Four bosons on a ring with a barrier

Four bosons (ħ = m = 1) move in the continuum on a ring of circumference 8, with −4 ≤ x ≤ 4, in the potential v(x) = 2χ[−0.25, 0.25], where χ is 1 on its interval and 0 elsewhere. They have the softened dipolar repulsion w(r) = 0.5/(r² + 0.5625)^(3/2) along the chord r = (8/π)|sin(πΔx/8)|. E is the lowest level without flux. What does a flux Φ of half a quantum do?

Bounds, including those on w and one-particle levels, are rounded outwards (lower ones down, upper ones up). Gaps come from the printed numbers.

The lowest one-particle levels are:
Φ | orbital | free wavenumber | energy to first order in v | certified at least
0 | 1 | 0 | 0 + 0.125 | 0.053
0 | 2, 3 | ±(1/4)π | 0.308 + 0.125 ± 0.122 | 0.311, 0.501
0 | 4, 5 | ±(1/2)π | 1.234 + 0.125 ± 0.113 | 1.245, 1.471
½ | 1, 2 | ±(1/8)π | 0.077 + 0.125 ± 0.124 | 0.077, 0.217
Dropping w gives E ≥ 4 × 0.053 = 0.212, and w ≥ w(8/π) ≥ 0.026 for each of six pairs raises that to 0.368.

A preliminary trial state gives E ≤ 1.41. Bazley's inequality w ≥ P[P(w + c)⁻¹P]⁻¹P − c holds for any projection P and shift c > 0. If P keeps the orbital products with energy under the cutoff 1.41 + 6c, all others stay at or above 1.41, and a finite matrix gives the bound. Projected singly, the pairs in the orbitals (1,1,1,1), even or odd under exchange, would trade means for harmonic means:
pair | number | ⟨w⟩ | 1/⟨1/(w + 0.05)⟩ − 0.05
(1,1) even | 6 | 0.277 | 0.096
First order is about 0.212 + 6 × 0.277 ≈ 1.874. The cutoff 1.71 keeps 16 states and gives 1.094. The best trial state's main configurations in the first eight orbitals have these uncertified weights.
orbitals | energy | in that matrix's lowest state | in the best trial state
(1,1,1,1) | 4 × 0.053 = 0.212 | 0.7609 | 0.6764
(1,1,1,3) | 3 × 0.053 + 0.501 = 0.660 | 0.1153 | 0.1635
(1,1,2,2) | 2 × 0.053 + 2 × 0.311 = 0.728 | 0.0989 | 0.1007
(1,1,3,3) | 2 × 0.053 + 2 × 0.501 = 1.108 | 0.0129 | 0.0116
(1,3,3,3) | 0.053 + 3 × 0.501 = 1.556 | 0.0039 | 0.0101
(1,2,3,4) | 0.053 + 0.311 + 0.501 + 1.245 = 2.110 | left out | 0.0080
(2,2,2,2) | 4 × 0.311 = 1.244 | 0.0054 | 0.0061
all others | – | 0.0027 | 0.0236

Rayleigh–Ritz gives upper bounds, and gaps are relative to w's effect, 1.19.
c | cutoff | states | lower | upper | gap | time
0.05 | 1.71 | 16 | 1.09 | 1.48 | 33% | 40 ms
0.3 | 3.21 | 44 | 1.327 | 1.417 | 7.6% | 50 ms
0.7 | 5.61 | 121 | 1.371 | 1.409 | 3.2% | 70 ms
1.5 | 10.41 | 371 | 1.3971 | 1.4029 | 0.49% | 0.14 s
3 | 19.41 | 1185 | 1.40134 | 1.40205 | 0.060% | 1.1 s
At the fixed cutoff 10.41, c = 0.075 gives 1.3779, c = 0.75 gives 1.3936, c = 1.5 gives 1.3971 and c = 1.65 gives only the omitted states' 10.41 − 6 × 1.65 = 0.51. Altogether 1.40134 ≤ E ≤ 1.40205.

The same method encloses the other state.
state | bound without w | main orbitals and weight | lower | upper | minus E
lowest level at Φ = ½ | 0.308 | (1,1,1,1), 44% | 1.60747 | 1.60805 | [0.20542, 0.20671]
The flux raises the ground state by between 0.20542 and 0.20671.

Other repulsions give:
w | ground state at Φ = 0 | at Φ = ½ | shift
0.05/(r² + 0.5625)^(3/2) | [0.36989, 0.37001] | [0.49229, 0.49243] | [0.12228, 0.12254]
0.125/(r² + 0.5625)^(3/2) | [0.57843, 0.57887] | [0.72956, 0.73016] | [0.15069, 0.15173]
0.25/(r² + 0.5625)^(3/2) | [0.8816, 0.8829] | [1.0630, 1.0643] | [0.1801, 0.1827]
0.75/(r² + 0.5625)^(3/2) | [1.8524, 1.8554] | [2.0651, 2.0679] | [0.2097, 0.2155]